Casimir bounds for a Heisenberg magnet on the infinite edge-decorated honeycomb lattice

Site i has spin sᵢ and spin vector Sᵢ (ħ = 1), for which its name also stands. Letters name the sites of a cell, subscripts give the cell's coordinates, and H is the sum of h over all translations. Enclose the ground-state energy per cell, e₀, for
  (a) h = a₀₀·c₀₀ + a₀₀·d₀₀ + a₀₀·f₀₀ + 2b₀₀·c₀₀ + 2b₀₀·d₁₀ + 2b₀₀·f₀₁, with all spins 1
  (b) h = 5a₀₀·c₀₀ + 5a₀₀·d₀₀ + 5a₀₀·f₀₀ + b₀₀·c₀₀ + b₀₀·d₁₀ + b₀₀·f₀₁, with spin 2 on sites a, c, d and f; 1 on site b
  (c) h = a₀₀·c₀₀ + a₀₀·d₀₀ + a₀₀·f₀₀ + 2b₀₀·c₀₀ + 2b₀₀·d₁₀ + 2b₀₀·f₀₁, with spin 1/2 on sites a, c, d and f; 5/2 on site b
  (d) h = 3a₀₀·c₀₀ + 3a₀₀·d₀₀ + 3a₀₀·f₀₀ + 2b₀₀·c₀₀ + 2b₀₀·d₁₀ + 2b₀₀·f₀₁, with all spins 1

Bounds are rounded outwards (lower ones down, upper ones up). Percentages come from the rounded numbers as printed.

(a) Giving each term its own lowest eigenvalue, e₀ ≥ −18. Larger blocks can do better, and the addition of angular momenta solves some of them. Translates of a term count as the same term.

If the spins of two groups of sites add up to p ≥ q, the scalar product of their spin vectors is at least −q(p + 1). Allowing stars (a site with some of its neighbours), write h as the sum of the left sides in
  a₀₀·(c₀₀ + d₀₀ + f₀₀) ≥ −1·4 = −4
  2b₀₀·(c₀₀ + d₁₀ + f₀₁) ≥ −2·1·4 = −8
So e₀ ≥ −12.

For an upper bound, take the state, repeated in every cell, with
  b₀₀ and c₀₀ + d₁₀ + f₀₁ (spin 3) coupled to spin 2 up, with scalar product −4 and ⟨b₀₀ᶻ⟩ = −2/3, ⟨c₀₀ᶻ⟩ = ⟨d₁₀ᶻ⟩ = ⟨f₀₁ᶻ⟩ = 8/9
  a₀₀ᶻ = −1
In a group of sites at its largest spin p, Sᵢ acts as sᵢ/p times the group's spin, and an inner bond gives sᵢsⱼ. The moments follow from a rule: if spins p and q are coupled to total spin S with Sᶻ = S, the first has the mean z component [S(S+1) + p(p+1) − q(q+1)]/(2S + 2). A bond between separate factors of the state gives ⟨Sᵢᶻ⟩⟨Sⱼᶻ⟩. This gives ⟨h⟩ = (−1)·(8/9) + (−1)·(8/9) + (−1)·(8/9) + 2·(−4/3) + 2·(−4/3) + 2·(−4/3) = −32/3 ≤ −10.6666.

Hence −12 ≤ e₀ ≤ −10.6666, a gap of 13% of the trial energy's depth below the spectrum's mean (at 0).

(b) Term by term, e₀ ≥ −99.

Allowing stars, write h as the sum of the left sides in
  5a₀₀·(c₀₀ + d₀₀ + f₀₀) ≥ −5·2·7 = −70
  b₀₀·(c₀₀ + d₁₀ + f₀₁) ≥ −1·7 = −7
So e₀ ≥ −77.

For an upper bound, take the state, repeated in every cell, with
  c₀₀ + d₀₀ + f₀₀ (spin 6) and a₀₀ coupled to spin 4 up, with scalar product −14 and ⟨a₀₀ᶻ⟩ = −8/5, ⟨c₀₀ᶻ⟩ = ⟨d₀₀ᶻ⟩ = ⟨f₀₀ᶻ⟩ = 28/15
  b₀₀ᶻ = −1
This gives ⟨h⟩ = 5·(−14/3) + 5·(−14/3) + 5·(−14/3) + (−1)·(28/15) + (−1)·(28/15) + (−1)·(28/15) = −378/5 = −75.6.

Hence −77 ≤ e₀ ≤ −75.6, a gap of 1.9% of the trial energy's depth below the spectrum's mean (at 0).

(c) Term by term, e₀ ≥ −51/4.

Allowing stars, write h as the sum of the left sides in
  b₀₀·(c₀₀ + d₁₀ + f₀₁) ≥ −(3/2)·(7/2) = −21/4
  c₀₀·(a₀₀ + b₀₀) ≥ −(1/2)·4 = −2
  d₁₀·(b₀₀ + a₁₀) ≥ −2
  f₀₁·(b₀₀ + a₀₁) ≥ −2
The shared terms add up: 1 + 1 = 2 for b₀₀·c₀₀, b₀₀·d₁₀, b₀₀·f₀₁. So e₀ ≥ −45/4 = −11.25.

For an upper bound, take the state, repeated in every cell, with
  c₀₀ + d₁₀ + f₀₁ (spin 3/2) and b₀₀ coupled to spin 1 up, with scalar product −21/4 and ⟨b₀₀ᶻ⟩ = 7/4, ⟨c₀₀ᶻ⟩ = ⟨d₁₀ᶻ⟩ = ⟨f₀₁ᶻ⟩ = −1/4
  a₀₀ᶻ = 1/2
This gives ⟨h⟩ = (1/2)·(−1/4) + (1/2)·(−1/4) + (1/2)·(−1/4) + 2·(−7/4) + 2·(−7/4) + 2·(−7/4) = −87/8 = −10.875.

Hence −11.25 ≤ e₀ ≤ −10.875, a gap of 3.4% of the trial energy's depth below the spectrum's mean (at 0).

(d) Term by term, e₀ ≥ −30.

Allowing stars, write h as the sum of the left sides in
  3a₀₀·(c₀₀ + d₀₀ + f₀₀) ≥ −3·1·4 = −12
  2b₀₀·(c₀₀ + d₁₀ + f₀₁) ≥ −2·1·4 = −8
So e₀ ≥ −20.

For an upper bound, take the state, repeated in every cell, with
  c₀₀ + d₀₀ + f₀₀ (spin 3) and a₀₀ coupled to spin 2 up, with scalar product −4 and ⟨a₀₀ᶻ⟩ = −2/3, ⟨c₀₀ᶻ⟩ = ⟨d₀₀ᶻ⟩ = ⟨f₀₀ᶻ⟩ = 8/9
  b₀₀ᶻ = −1
This gives ⟨h⟩ = 3·(−4/3) + 3·(−4/3) + 3·(−4/3) + 2·(−1)·(8/9) + 2·(−1)·(8/9) + 2·(−1)·(8/9) = −52/3 ≤ −17.3333.

Hence −20 ≤ e₀ ≤ −17.3333, a gap of 15% of the trial energy's depth below the spectrum's mean (at 0).